A moment hierarchy for spins 7/2 on a dodecahedron

All 20 sites have spin s = 7/2. H = Σ J Sᵢ·Sⱼ over 30 bonds:
J = 1 on the path 1–2–…–20, 1–8, 1–17, 2–15, 3–7, 4–14, 5–12, 6–10, 9–18, 11–19, 13–20, 16–20
It has 1.2×10¹⁸ states and 120 site symmetries. Enclose its ground-state energy E₀.

Bounds are rounded outwards (lower ones down, upper ones up), and μ is rounded up. Gaps and percentages come from the printed bounds.

Luttinger–Tisza. The matrix J has det(x − J) = x⁴(x + 2)⁴(x − 1)⁵(x − 3)(x² − 5)³. Its lowest eigenvalue is about −2.2361 (3-fold), so J + μ ⪰ 0 for μ = 2.237. Then H + ½Σ μSᵢ² is a sum of squares, and E₀ ≥ −½Σ μ s(s+1) = −½(20×2.237×15.75) ≥ −352.33. With s² instead, unentangled states have ⟨H⟩ ≥ −274.04.

Or split H into solvable pieces and their symmetry images, and add up the minima. S(A) sums the spins on the sites A:
  0.5 S₁·S(2,8,17) ≥ −0.5×(7/2)×(21/2 + 1) = −20.125 [20 images]
Pairs in several pieces get their full J: 2×0.5 = 1 on 1–2 (and pairs equivalent by symmetry). So E₀ ≥ −20×20.125 = −402.5.

Matrix-product states of spin 0 keeping 10, 30, 100 and 300 multiplets (190 s) certify E₀ ≤ −276.03, −286.79, −296.00 and −299.73. From below, minimize ⟨H⟩ over moments that obey ⟨O†O⟩ ≥ 0 for O in a growing span of operators, and two commutator conditions that any ground state meets. Quadratics are Sᵢ·Sⱼ, Sᵢ×Sⱼ and the symmetric traceless tensors SᵢᵃSⱼᵇ (also with i = j). Gaps are relative to the best trial energy, −299.73:
  the identity and the 20 spins, which is Luttinger–Tisza with the best μ (5 moments, <0.1 s): E₀ ≥ −352.19, gap 18%
  + quadratics on the 30 bonds (37 moments, <0.1 s): E₀ ≥ −311.99, gap 4.1%
  + quadratics on 90 pairs within distance 2 (127 moments, 0.3 s): E₀ ≥ −311.15, gap 3.8%
  + quadratics on all 190 pairs (200 moments, 0.5 s): E₀ ≥ −308.48, gap 2.9%
  + ⟨[H, Sᵢ·Sⱼ×Sₖ]⟩ = 0 (200 moments, 0.4 s): E₀ ≥ −307.92, gap 2.7%
  + ⟨[O†, [H, O]]⟩ ≥ 0 (200 moments, 1 s): E₀ ≥ −306.70, gap 2.3%
  + Sᵢ(Sⱼ·Sₖ) and Sᵢ·Sⱼ×Sₖ on connected sites (509 moments, 2 s): E₀ ≥ −304.22, gap 1.5%
So −15.211 ≤ E₀/20 ≤ −14.986. Entanglement gains at least −274.04 + 299.73 = 25.69, and the enclosure's width, 4.49, is 17% of that.

The quadratics gain 43.71 in reaching −308.48. That bound falls to −312.92 (10% of the gain lost) without Sᵢ·Sⱼ, falls to −346.97 (88% of the gain lost) without Sᵢ×Sⱼ and falls to −308.52 (under 1% of the gain lost) without the tensors.

Uncertified mean ⟨Sᵢ·Sⱼ⟩ in the last relaxation (trial state in brackets):
  distance 1: −10.14 (−9.99) on 30 pairs like 1–2
  distance 2: 3.93 (3.84) on 60 pairs like 1–3
  distance 3: −3.66 (−3.61) on 60 pairs like 1–4
  distance 4: 7.85 (7.75) on 30 pairs like 1–5
  distance 5: −10.53 (−10.44) on 10 pairs like 1–12
The pieces' gap of 34% arises as the trial state's unrounded correlations give 0.5 S₁·S(2,8,17) ≈ −15.0 against −20.125.

With ⟨H⟩ at most the trial energy, quadratics and commutators certify that in any ground state ⟨Sᵢ·Sⱼ⟩, averaged over the 60 pairs like 1–3, is in [3.29, 4.16], out of [−15.75, 12.25]. Likewise S(S+1) ≤ 54.3, so the total spin is at most 6.